Exactly solvable pieces for the spin-1 Heisenberg model on a modulated square lattice, J = (1, 1/3, 1/4)

Spins 1 sit on an infinite square lattice with a periodic pattern of couplings. Its 2D cell has five sites (A1, A2, B, C1, C2), and B(1,0) is B shifted by (1,0) cells. Each cell's ten bonds form three symmetry classes:
class 1, J₁ = 1: A1–B, A1–B(1,0), A2–B, A2–B(−1,0) (making one-dimensional strands)
class 2, J₂ = 1/3: A1–C1, A1–C1(1,0), A2–C2(0,−1), A2–C2(−1,−1) (making chains)
class 3, J₃ = 1/4: C1–C2, C1–C2(−1,0) (making chains)
H = Σ J Sᵢ·Sⱼ counts each bond once, with ħ = 1. Bound the ground-state energy per site, e.

Decimal bounds are rounded outwards (lower ones down, upper ones up). Gaps and percentages come from the printed numbers.

Let cₖ be the mean of ⟨S·S⟩ over class k. The classes have 4/5, 4/5 and 2/5 bonds per site, so e = (4/5)c₁ + (4/15)c₂ + (1/10)c₃. An operator inequality on a small piece, averaged over its symmetry copies, constrains c₁, c₂ and c₃ in any state. Minimizing e under such constraints gives a lower bound. A piece's sites are numbered as listed, and a sum of spins shares its letter with its quantum number.

Single bonds allow −2 ≤ c₁, c₂, c₃ ≤ 1, so e ≥ −7/3, with the optimum c = (−2, −2, −2).

Stars.
(a) On the four-arm star {B, A1, A2, A1(−1,0), A2(1,0)}, K = S₂+S₃+S₄+S₅ and T = S₁+K give S₁·K = (1/2)T(T+1) − (1/2)K(K+1) − 1, with minimum −5 at (K, T) = (4, 3) (next −4 at (3, 2), then −3 at (2, 1)). Its four bonds of class 1 give 4c₁ ≥ −5, which the last optimum's −8 violates.
(b) The four-arm star {A1, B, C1, B(1,0), C1(1,0)} has the levels of (a). Its bonds 1–2, 1–4 (class 1) and 1–3, 1–5 (class 2) give 2c₁ + 2c₂ ≥ −5, which the last optimum's −8 violates.
(c) The four-arm star {C1, A1, C2, A1(−1,0), C2(−1,0)} has the levels of (a). Its bonds 1–2, 1–4 (class 2) and 1–3, 1–5 (class 3) give 2c₂ + 2c₃ ≥ −5, which the last optimum's −8 violates.
By (a), (b) and (c), e = (19/120)(4c₁) + (1/12)(2c₁ + 2c₂) + (1/20)(2c₂ + 2c₃) ≥ −19/24 − 5/12 − 1/4 = −35/24, now at c = (−5/4, −5/4, −5/4).

Complete multipartite pieces.
(d) On the square {A1, C2, C1, C1(1,0)} (opposite corners first), K = S₁+S₂, L = S₃+S₄ and T = K+L give K·L = (1/2)T(T+1) − (1/2)L(L+1) − (1/2)K(K+1), with minimum −6 at (K, L, T) = (2, 2, 0) (next −5 at (2, 2, 1)). Its bonds 1–3, 1–4 (class 2) and 2–3, 2–4 (class 3) give 2c₂ + 2c₃ ≥ −6, which the last optimum's −5 satisfies.
They gain nothing, as c = (−5/4, −5/4, −5/4) still satisfies all 3 inequalities kept for these pieces. The others are 2c₁ + 2c₂ ≥ −6, from equal weights on the square {A1, A1(1,0), B(1,0), C1(1,0)} (opposite corners first); and 4c₁ ≥ −6, from equal weights on the square {A1, A2(1,0), B, B(1,0)} (opposite corners first).

Trial states give upper bounds.
Put B and C1 down and A1, A2 and C2 up, reversing with each step along the second axis. Then 4 of 4, 4 of 4 and 2 of 2 bonds are antiparallel, so c = (−1, −1, −1) and e ≤ −7/6 < −1.1666.
On each antiparallel bond, with i up and j down, now apply exp(−2iθ SˣᵢSʸⱼ), and write s = sin θ, u = cos θ. These gates commute, and a partner of spin S shortens a site's mean spin by u^(2S). Summing 2S over a site's partners gives m = 8. With g = uᵐ⁻¹, a gated bond's ⟨S·S⟩ is multiplied by gᵢgⱼ + s(gᵢ + gⱼ):
  c₁ = −u¹⁴ − 2su⁷
  c₂ = −u¹⁴ − 2su⁷
  c₃ = −u¹⁴ − 2su⁷
At s = 0.13, c ≈ (−1.1325, −1.1325, −1.1325) and e ≤ −1.3212.

Each row keeps the pieces above it, except in the last column. Gaps run from the exact fractions above to the −1.3212 of the gated state, relative to its magnitude.
pieces added | inequalities kept for these pieces (the strongest for each left side) | e ≥ | gap | e ≥ from these and single bonds
single bonds | 6 | −2.3334 | 77% | −2.3334
stars | 9 | −1.4584 | 10% | −1.4584
complete multipartite pieces | 3 | −1.4584 | 10% | −1.7500
The last column also rests on:
  for complete multipartite pieces, e = (1/20)(2c₂ + 2c₃) + (1/12)(2c₁ + 2c₂) + (19/120)(4c₁) ≥ −3/10 − 1/2 − 19/20 = −7/4
Of the inequalities kept in all rows together, six aren't printed above, as no bound in the table needs them.

So −1.4584 ≤ e ≤ −1.3212. The gated state leaves slack 0.4700 in (a), 0.4700 in (b) and 0.4700 in (c). Multiplied by 19/120, 1/12 and 1/20, that is 54%, 29% and 17% of the gap of 0.1372. With e ≤ −1.3212, single bonds and the lettered inequalities force −1.250 ≤ c₁ ≤ −1.033; −1.467 ≤ c₂ ≤ −0.454; c₃ ≤ 0.122. Separable pairs have c₁ ≥ −1, so there are entangled bonds in class 1.

Varying J₂ alone also uses:
  2c₃ ≥ −3, from equal weights on the two-arm star {C1, C2, C2(−1,0)}
  c₁ + 2c₂ ≥ −4, from equal weights on the three-arm star {A1, B, C1, C1(1,0)}
The bound is then a broken line:
J₂ | optimal c | e ≥
0 to 1/8 | (−5/4, −1, −3/2) | −23/20 − (4/5)J₂
1/8 to 9/8 | (−5/4, −5/4, −5/4) | −9/8 − J₂
9/8 to 2 | (−1, −3/2, −1) | −9/10 − (6/5)J₂